Stability against breakup of charges (−1, −1, +3, −1) of masses (10, 2, 1, 1)

Four point charges move in continuous three-dimensional space, with H = Σ pᵢ²/2mᵢ + Σᵢ<ⱼ qᵢqⱼ/rᵢⱼ and ħ = 1. Particles 1 to 4 have charges −1, −1, +3, −1 and masses 10, 2, 1, 1. E is the bottom of the spectrum, at zero total momentum. Labels such as 13 name groups of particles. Is there a bound state, and by how much?

All bounds are rounded outwards (lower ones down, upper ones up). Percentages come from the printed numbers and, except the first trial function's, are rounded down.

By the HVZ theorem the continuum starts at the lowest breakup into two fragments. A trial energy proves binding only against lower bounds on those. A fragment with no attraction counts as 0, and a pair with attraction −g/r and ν = 1/mᵢ + 1/mⱼ has −g²/(2ν). Triples are bounded below by a verified local energy (Barta) or by their pairs. Upper bounds come from Gaussians or from their own breakups. Rounded outwards:
13: g = 3, ν = 1.1, energy [−4.0910, −4.0909]
23: g = 3, ν = 1.5, energy −3
34: g = 3, ν = 2, energy −2.25
123: [−6.3841, −6.3745], at least 55% below its pair 13
134: [−5.6052, −5.5957], at least 36% below its pair 13
234: [−4.4580, −4.4480], at least 48% below its pair 23

The breakups are:
fragments | their charges | energy
123 + 4 | +1, −1 | [−6.3841, −6.3745]
134 + 2 | +1, −1 | [−5.6052, −5.5957]
234 + 1 | +1, −1 | [−4.4580, −4.4480]
13 + 24 | +2, −2 | [−4.0910, −4.0909]
14 + 23 | −2, +2 | −3
12 + 34 | −2, +2 | −2.25
124 + 3 | −3, +3 | 0
The lowest is 123 + 4. If the lowest breakup has oppositely charged fragments, their 1/r tail binds them. Here every breakup is of that type. So the system is bound whatever a trial function gives.

A first trial function is exp(−Σ aᵢⱼrᵢⱼ²), with a₁₃ = 1.9, a₂₃ = 0.67, a₃₄ = 0.12 and the rest zero. Its kinetic energy is (3/2)Σaν ≈ (3/2)(1.9 × 1.1 + 0.67 × 1.5 + 0.12 × 2) ≈ 5.00. Each ⟨1/r⟩ is √(8/(πΩ)), where Ω is the pair's resistance in a network of conductances aᵢⱼ: Ω₁₂ = 2.019, Ω₁₃ = 0.5263, Ω₁₄ = 8.860, Ω₂₃ = 1.493, Ω₂₄ = 9.826, Ω₃₄ = 8.333. The potential energy is 1.123 − 3 × 2.200 + 0.5361 − 3 × 1.306 + 0.5091 − 3 × 0.5528 ≈ −10.01. The total, about −5.01, is 22% short of −6.3841.

Sums of such Gaussians, with every aᵢⱼ locally optimized as a random search adds terms, under a growing cap on their widths, give in ball arithmetic the upper bounds U. Margins are relative, and rounded down.
Gaussians | U | margin below −6.3841 | below −6.3745 (no proof) | seconds
1 | −5.74 | −10.1% | −9.96% | 0.02
3 | −6.55 | 2.59% | 2.75% | 0.07
8 | −6.81 | 6.67% | 6.83% | 0.3
20 | −6.9078 | 8.20% | 8.36% | 0.9
60 | −6.9292 | 8.53% | 8.70% | 2.6
200 | −6.9309 | 8.56% | 8.72% | 10

U first passes −6.3841 with three Gaussians. The system is bound, by at least 0.546. A separate splitting of H into triples gives E ≥ −7.133, so the binding energy is at most 0.759.

In the last trial state (⟨1/r⟩ is rounded so as to raise the energy, and ⟨r⟩ is uncertified):
pairs | qᵢqⱼ | ⟨1/r⟩ | ⟨r⟩ | ⟨r⟩ of the pair alone
12 | +1 | 1.6312 | 0.806 | –
13 | −3 | 2.8053 | 0.529 | 0.550
14 | +1 | 0.96885 | 1.46 | –
23 | −3 | 1.9054 | 0.782 | 0.750
24 | +1 | 0.82435 | 1.64 | –
34 | −3 | 1.0512 | 1.46 | 1.00